A particle in a wavy disc with the harmonics 1, 2 and 6

A hard wall follows (1.25ρ cos t, ρ sin t), with ρ = 1 + 0.2 cos t − 0.2 cos 2t − 0.02 cos 6t. Bound the lowest eigenvalue λ of the continuum −∇² inside.

Bounds, including those on the sums u and v, are rounded outwards (lower ones down, upper ones up). Percentages come from the printed bounds.

The area is 1.30025π, so Faber–Krahn gives λ ≥ 4.447. In polar coordinates, these two sums solve −∇²ψ = k²ψ exactly, for k = 2.09 and 2.18:

u = J₀(2.09r) + 0.47 J₁(2.09r) cos θ − 0.23 J₂(2.09r) cos 2θ + 0.22 J₃(2.09r) cos 3θ − 0.57 J₄(2.09r) cos 4θ + 1.1 J₅(2.09r) cos 5θ − 6.5 J₆(2.09r) cos 6θ
v = J₀(2.18r) + 0.61 J₁(2.18r) cos θ − 0.33 J₂(2.18r) cos 2θ + 0.33 J₃(2.18r) cos 3θ − 0.87 J₄(2.18r) cos 4θ + 1.5 J₅(2.18r) cos 5θ − 6.4 J₆(2.18r) cos 6θ

Along the part of the wall that symmetry doesn't repeat, with each term rounded to four decimals and left out if that gives zero:

t | r, θ | u on the wall | v on the wall
0° | 1.225, 0.0° | −0.0779 + 0.2264 − 0.1044 + 0.0501 − 0.0455 + 0.0238 − 0.0313 = 0.0412 | −0.1293 + 0.2748 − 0.1540 + 0.0820 − 0.0798 + 0.0392 − 0.0389 = −0.0060
15° | 1.260, 12.1° | −0.1119 + 0.2122 − 0.0971 + 0.0428 − 0.0331 + 0.0133 − 0.0109 = 0.0153 | −0.1623 + 0.2549 − 0.1426 + 0.0698 − 0.0579 + 0.0218 − 0.0135 = −0.0298
30° | 1.304, 24.8° | −0.1532 + 0.1852 − 0.0704 + 0.0153 + 0.0089 − 0.0175 + 0.0377 = 0.0060 | −0.2019 + 0.2191 − 0.1028 + 0.0249 + 0.0155 − 0.0286 + 0.0466 = −0.0272
45° | 1.292, 38.7° | −0.1426 + 0.1620 − 0.0237 − 0.0245 + 0.0489 − 0.0293 + 0.0259 = 0.0167 | −0.1918 + 0.1925 − 0.0347 − 0.0399 + 0.0854 − 0.0480 + 0.0320 = −0.0045
60° | 1.260, 54.2° | −0.1126 + 0.1269 + 0.0335 − 0.0507 + 0.0400 + 0.0004 − 0.0300 = 0.0075 | −0.1630 + 0.1524 + 0.0493 − 0.0828 + 0.0700 + 0.0007 − 0.0372 = −0.0106
75° | 1.248, 71.5° | −0.1006 + 0.0699 + 0.0844 − 0.0430 − 0.0133 + 0.0258 − 0.0125 = 0.0107 | −0.1513 + 0.0843 + 0.1242 − 0.0702 − 0.0232 + 0.0424 − 0.0155 = −0.0093
90° | 1.220, 90.0° | −0.0728 + 0.1041 − 0.0449 + 0.0306 = 0.0170 | −0.1244 + 0.1536 − 0.0787 + 0.0380 = −0.0115
105° | 1.142, 108.5° | 0.0090 − 0.0780 + 0.0788 + 0.0355 − 0.0099 − 0.0174 − 0.0077 = 0.0103 | −0.0436 − 0.0968 + 0.1171 + 0.0585 − 0.0174 − 0.0287 − 0.0095 = −0.0204
120° | 1.047, 125.8° | 0.1173 − 0.1534 + 0.0284 + 0.0336 + 0.0213 − 0.0002 − 0.0107 = 0.0363 | 0.0655 − 0.1939 + 0.0427 + 0.0556 + 0.0377 − 0.0003 − 0.0133 = −0.0060
135° | 0.972, 141.3° | 0.2060 − 0.2109 − 0.0182 + 0.0129 + 0.0185 + 0.0081 + 0.0053 = 0.0217 | 0.1560 − 0.2697 − 0.0274 + 0.0215 + 0.0328 + 0.0134 + 0.0066 = −0.0668
150° | 0.890, 155.2° | 0.3044 − 0.2482 − 0.0478 − 0.0064 + 0.0024 + 0.0031 + 0.0044 = 0.0119 | 0.2579 − 0.3211 − 0.0726 − 0.0106 + 0.0042 + 0.0051 + 0.0055 = −0.1316
165° | 0.782, 167.9° | 0.4353 − 0.2634 − 0.0557 − 0.0136 − 0.0062 − 0.0015 − 0.0007 = 0.0942 | 0.3947 − 0.3448 − 0.0852 − 0.0228 − 0.0110 − 0.0025 − 0.0009 = −0.0725
180° | 0.725, 180.0° | 0.5033 − 0.2632 − 0.0543 − 0.0138 − 0.0070 − 0.0021 − 0.0016 = 0.1613 | 0.4665 − 0.3464 − 0.0832 − 0.0232 − 0.0125 − 0.0035 − 0.0020 = −0.0043

A fine grid with a bound on the second derivative proves u ≥ 0.0034 and v ≤ −0.0036 on the whole wall. As v(0) = 1, a nodal domain of v lies inside, so λ ≤ 2.18² = 4.7524. If u were negative somewhere inside, that nodal domain would have the level 2.09², and so by Faber–Krahn an area of at least 1.323π. The area 1.30025π is too small. So u is positive, and by Barta λ ≥ 2.09² = 4.3681, which falls short of the first bound. Linear programs for the coefficients, which must leave a margin for the gaps in the grid, give:

highest order | lower | upper | gap/upper | time
0 | 3.3 | 11.1 | 70% | 0.2 s
1 | 3.88 | 5.74 | 32% | 0.4 s
2 | 4.25 | 5.04 | 16% | 0.4 s
4 | 4.30 | 4.85 | 11% | 0.5 s
7 | 4.40 | 4.73 | 7.0% | 0.7 s
11 | 4.48 | 4.64 | 3.4% | 1.0 s
17 | 4.522 | 4.602 | 1.7% | 1.8 s

The best lower bound, 4.522, beats Faber–Krahn by 1.7%.